Weighted cluster bounds for the Kondo–Hubbard model on the chain of corner-sharing tetrahedra at n = 2/3

Spin-½ electrons move on an infinite one-dimensional lattice with sites A, B and C in each cell. Each site i also has a localized spin ½, labelled i′. Each cell's bonds, with the far end's cell offset in brackets, are of three types:
  α: A–B, A–C, B–A(1), C–A(1)
  β: B–C
  γ: A–A(1)
Coordination numbers are 6 for A, and 3 for B and C.

  H = −Σ_bonds t T_ij + Σ_sites [U d_i + J_K S_i·S_i′],

with T_ij = Σ_σ (c†_iσ c_jσ + h.c.), n_i = n_i↑ + n_i↓, d_i = n_i↑ n_i↓ and S_i the spin at i. Here t = 1, U = 10 and J_K = 2. There are n = 2/3 electrons per site, or 2 per cell, and e is the ground-state energy per site. How well do clusters of 2 to 5 sites, and stars, bound e from below?

Bounds are rounded outwards (lower ones down, upper ones up), and levels are rounded down unless marked “about”. Unless stated otherwise, gaps and percentages come from the printed numbers.

Single bonds. Sharing each site's terms equally among its bonds writes H − μ Σ n_i, with μ = −0.2, as a sum of two-site operators h.
  α, 4 per cell (1 = A, 2 = B): h = −T_12 + (1/3) S_1·S_1′ + (5/3) d_1 + (2/3) S_2·S_2′ + (10/3) d_2 + (1/30) n_1 + (1/15) n_2. With N = 0 to 4 electrons the lowest levels are 0, −1.2456, −1.2279, 0.9115 and 5.2.
  β, 1 per cell (1 = B, 2 = C): h = −T_12 + (2/3)(S_1·S_1′ + S_2·S_2′) + (10/3)(d_1 + d_2) + (1/15)(n_1 + n_2). The levels are 0, −0.1 − (1/3)√13 ≥ −1.3019, −1.2125, 101/30 − (1/3)√13 ≥ 2.1648 and 104/15.
  γ, 1 per cell (1 = A, 2 = A): h = −T_12 + (1/3)(S_1·S_1′ + S_2·S_2′) + (5/3)(d_1 + d_2) + (1/30)(n_1 + n_2). The levels are 0, −0.05 − (1/6)√43 ≥ −1.1430, −1.3217, 101/60 − (1/6)√43 ≥ 0.5904 and 52/15.
A cell has ⟨Σ n_i⟩ = 2, so e ≥ [4 × (−1.2456) − 1.3019 − 1.3217 − 0.2 × 2]/3 ≥ −2.6687.

Stars. Give each site its own terms, with μ = −0.8, and half of each of its bonds. Its neighbours then enter through a single orbital 2, with hopping ½√(Σt²).
  A: Σt² = 6 × 1², so h = −√1.5 T_12 + 2 S_1·S_1′ + 10 d_1 + 0.8 n_1, with lowest levels 0, −0.35 − 0.05√649 ≥ −1.6238, −1.6960, 5.45 − 0.35√321 ≥ −0.8208 and 11.6 for N = 0 to 4.
  B and C: Σt² = 3 × 1², so h = −√0.75 T_12 + 2 S_1·S_1′ + 10 d_1 + 0.8 n_1, with lowest levels 0, −0.35 − 0.05√349 ≥ −1.2841, −1.2429, −0.7607 and 11.6 for N = 0 to 4.
So e ≥ [−1.6960 + 2 × (−1.2841) − 0.8 × 2]/3 ≥ −1.9548.

Upper bounds come from trial states. Uncorrelated sites, filled at random so as to minimize just the on-site terms, have energy −1. A Fermi sea among frozen local spins (hardly any net spin) gives e ≤ −1.1641. Matrix-product states of bond dimension 16, 40 and 100 give e ≤ −1.6765, −1.6819 and −1.6829. A gap is the distance from a lower bound to −1.6829, relative to the energy −1 + 1.6829 = 0.6829 gained over the uncorrelated sites.

Anderson's clusters. Averaging a ground state over the lattice's symmetries keeps its energy and gives equivalent terms equal means. The equivalent sites are B ~ C. So if a cluster operator h has the same total coefficient, for each type of term, as one cell of H − μ Σ n_i, then 3e − 2μ = ⟨h⟩, which is at least the lowest level λ of h over all sectors of particle number and Sᶻ. Each bound has its own best μ, and a cluster's means refer to a mixture of the lowest states of h with the right density. Several clusters (I, II, …) may share h, and then their λ add. In equal sharing, each of them counts once for every symmetric copy that it has per cell. The table gives the lower bound on e when each total is shared equally, and when the shares are optimized. Sites are named by position, so B1 is site B of cell 1.
row | sites | shape | bonds | largest sector | equal weights | optimized | gap | seconds
(a) | A0 B0 C0; A0 B0 A1 | triangle; triangle | 2α 1β; 2α 1γ | 56 | −2.2711 | −2.2468 | 83% | 0.2
(b) | A0 B0 C0 A1 | complete graph | 4α 1β 1γ | 346 | −1.8621 | −1.8621 | 26% | 0.2
(c) | A0 B0 C0 A1 B1 | four triangles, one dangling site | 5α 1β 1γ | 2252 | −1.9465 | −1.8364 | 22% | 2
With equal weights (c) loses to some smaller cluster.

Number the sites as listed, from 1. Row (a) has bonds α 12 13, β 23 in I and α 12 23, γ 13 in II. Its optimized weights, at μ = −0.79, round to
  h on I = −0.7(T_12 + T_13)/2 − T_23 + 0.14 S_1·S_1′ + 1.69(S_2·S_2′ + S_3·S_3′)/2 + 0.65 d_1 + 9.02(d_2 + d_3)/2 + 0.19 n_1 + 0.71(n_2 + n_3)/2.
  h on II = −3.3(T_12 + T_23)/2 − T_13 + 1.86(S_1·S_1′ + S_3·S_3′)/2 + 2.31 S_2·S_2′ + 9.35(d_1 + d_3)/2 + 10.98 d_2 + 0.6(n_1 + n_3)/2 + 0.87 n_2.
With 0, 1, 2, … electrons the lowest levels are about 0.00, −1.286, −1.308, −0.84, 0.21, 5.13, 11.47 on I; 0.00, −3.18, −3.853, −2.60, 2.67, 9.15, 23.27 on II. The proved minima give e ≥ [−1.3076 − 3.8534 − 0.79 × 2]/3 = −2.2470. A separate certificate, not shown, has less rounded coefficients, and its own minima over all particle numbers give −2.2468.

Row (c) has bonds α 12 13 24 34 45, β 23, γ 14. In its certificate, at μ = −0.25, h is the sum over rows of the coefficient times the average of the operators.
operators | equal share | mean at equal shares (uncertified) | optimized coefficient, rounded
T_ij on α bonds, total −4:
  T_12, T_13 | 2/5 | 0.68 | −1.43
  T_24, T_34 | 2/5 | 0.69 | −2.11
  T_45 | 1/5 | 0.47 | −0.46
S_i·S_i′ on A, total 2:
  S_1·S_1′ | 1/2 | −0.25 | 0.73
  S_4·S_4′ | 1/2 | −0.14 | 1.27
d_i on A, total 10:
  d_1 | 1/2 | 0.02 | 4.15
  d_4 | 1/2 | 0.02 | 5.85
S_i·S_i′ on B and C, total 4:
  S_2·S_2′, S_3·S_3′ | 2/3 | −0.29 | 3.79
  S_5·S_5′ | 1/3 | −0.69 | 0.21
d_i on B and C, total 20:
  d_2, d_3 | 2/3 | 0.02 | 19.94
  d_5 | 1/3 | 0.002 | 0.06
n_i on A, total 0.25:
  n_1 | 1/2 | 0.59 | −0.12
  n_4 | 1/2 | 0.52 | 0.37
n_i on B and C, total 0.5:
  n_2, n_3 | 2/3 | 0.62 | 0.36
  n_5 | 1/3 | 0.93 | 0.14
The terms that leave no choice add −T_23 − T_14.
The levels are about 0.00, −3.35, −4.87, −5.009, −5.010, −4.80, −4.06, 0.44, 7.81, 19.15, 31.50. The proved minimum gives e ≥ [−5.0096 − 0.25 × 2]/3 ≥ −1.8366. A separate certificate with less rounded coefficients gives −1.8364. Equal weights let ⟨S_2·S_2′⟩ exceed ⟨S_5·S_5′⟩ by 0.40, and the optimum brings both to about −0.47.

Reweighting (c) gains 0.1101, or 42% of its gap at equal weights. By the unrounded bounds of separate runs, reweighting only S_i·S_i′ gives 66% of that gain, only n_i gives 40%, only d_i gives 13% and only T_ij gives 10%. Reweighting all but S_i·S_i′ gives 74%, all but n_i gives 99%, all but d_i gives 80% and all but T_ij gives 84%.

The gap 0.1535 of (c) splits among the terms of H by the difference of their uncertified means:
term | coefficient per site | mean in the bound | in the best trial state | part of the gap
T_ij on α bonds | −4/3 | 0.618 | 0.565 | 0.071
T_ij on β bonds | −1/3 | 0.387 | 0.401 | −0.005
T_ij on γ bonds | −1/3 | 0.789 | 0.426 | 0.121
S_i·S_i′ on A | 2/3 | −0.185 | −0.149 | 0.024
d_i on A | 10/3 | 0.019 | 0.014 | −0.017
S_i·S_i′ on B and C | 4/3 | −0.466 | −0.494 | −0.037
d_i on B and C | 20/3 | 0.0092 | 0.0088 | −0.003

Result: −1.8364 ≤ e ≤ −1.6829, a gap of 22%. The lower bound comes from the separate certificate for row (c). The best mean-field energy found, −1.1641, is too high by 0.5188 to 0.6723.